The low levels of LiH₅⁷⁺ as a centred square pyramid

Nucleus 1 (charge 3) is at (0,0,0); nuclei 2–5 (charge 1) are at height z = 0, 3 from the z axis, at azimuths 0°, 90°, 180° and 270°; nucleus 6 (charge 1) is at (0,0,2.4). They are held fixed. An electron in ℝ³, at distances r₁, …, r₆ from them, has H = −½Δ − 3/r₁ − 1/r₂ − … − 1/r₆ in atomic units. Which levels lie below −2.2472, and in what order?

Bounds are rounded outwards (lower ones down, upper ones up). Gaps come from the printed bounds, as does the estimate's percentage error, which is rounded down.

The point group C₄v makes the sites within {2–5} equivalent. Its 5 symmetry sectors are named here by a function that belongs to each, about the centroid, (s) being the invariant one and φ the azimuth; (x,y) is 2-fold. The second level of (s) is called 2(s). One s orbital on each of the 6 sites spans 3×(s), (x,y) and (x²−y²), and the 18 p orbitals span 4×(s), 5×(x,y), (xy), 2×(x²−y²) and (sin 4φ).

Charge 3 alone has shells at −9/2, −9/8 and −1/2, and the others add −1.75 at its site. First-order perturbation theory within each shell is uncertified, and its states needn't resemble the true ones. Matched to each sector's levels by rank, it puts 1(s) near −6.250, 2(s) near −2.983, 1(x,y) near −2.863, 3(s) near −2.690, 1(x²−y²) near −2.084 and 4(s) near −1.985.

By Birman–Schwinger, the levels below −(2.12)²/2 are as many as the eigenvalues above 2.12 of Σ ZᵢPᵢₙ/n, where Zᵢ is site i's charge and Pᵢₙ projects on its shell n of Sturmians (hydrogen orbitals with exponent 2.12) in the inner product of −½Δ + 2.2472. Past shell N, replacing 1/n by 0 can only lower that count, and by 1/(N+1) only raise it. The larger count is finite once 8/(N+1) < 2.12, from N = 3 on. Interval arithmetic gives these numbers of levels in each sector, and of states in all:
N | (s) | (x,y) | (x²−y²) | others | states | time
2 | ≥1 | ≥0 | ≥0 | ≥0 | ≥1 | 6 ms
3 | 1–12 | 0–9 | 0–5 | 0–3 | 1–38 | 20 ms
4 | 2–6 | 0–3 | 0–1 | 0–1 | 2–14 | 20 ms
6 | 3–5 | 1–2 | 0–1 | 0 | 5–10 | 40 ms
8 | 4 | 1 | 1 | 0 | 7 | 0.1 s
So exactly 7 states, not counting spin, lie below −2.2472.

Moving the exponent from 2.12 until a count changes encloses each level E.
level | N=4 (80 ms) | N=8 (0.3 s) | N=12 (1.9 s) | functions | last gap/(−E)
1(s) | [−8.01, −4.67] | [−6.61, −5.79] | [−6.38, −6.07] | 612 | 5%
2(s) | [−3.51, −2.32] | [−3.13, −2.98] | [−3.081, −3.033] | 612 | 2%
3(s) | [−3.25, −2.01] | [−2.84, −2.67] | [−2.789, −2.731] | 612 | 2%
4(s) | [−2.98, −1.46] | [−2.38, −2.25] | [−2.345, −2.320] | 612 | 1%
1(x,y) | [−3.28, −2.15] | [−2.912, −2.851] | [−2.898, −2.884] | 972 | 0.5%
1(x²−y²) | [−2.96, −1.64] | [−2.419, −2.331] | [−2.396, −2.374] | 522 | 0.9%
Of 9 pairs of levels in different sectors, these columns order 2, 8 and 9. N = 12 proves 1(s) < 2(s) < 1(x,y) < 3(s) < 1(x²−y²) < 4(s).

The first excitation, to 2(s), costs between 2.98 and 3.35. Among the pairs of levels in different sectors that the first-order estimate orders, these bounds confirm 9 and reverse none. The estimate −1.985 for 4(s) is at least 14% too high.

With all lengths times 0.5, N = 12 gives 1(s) in [−8.042, −7.961], 2(s) in [−4.489, −4.465], 1(x,y) in [−4.4213, −4.4160], 3(s) in [−4.034, −4.001], 1(x²−y²) in [−3.383, −3.370] and 4(s) in [−2.9683, −2.9588]. So these levels have the same order at both sizes.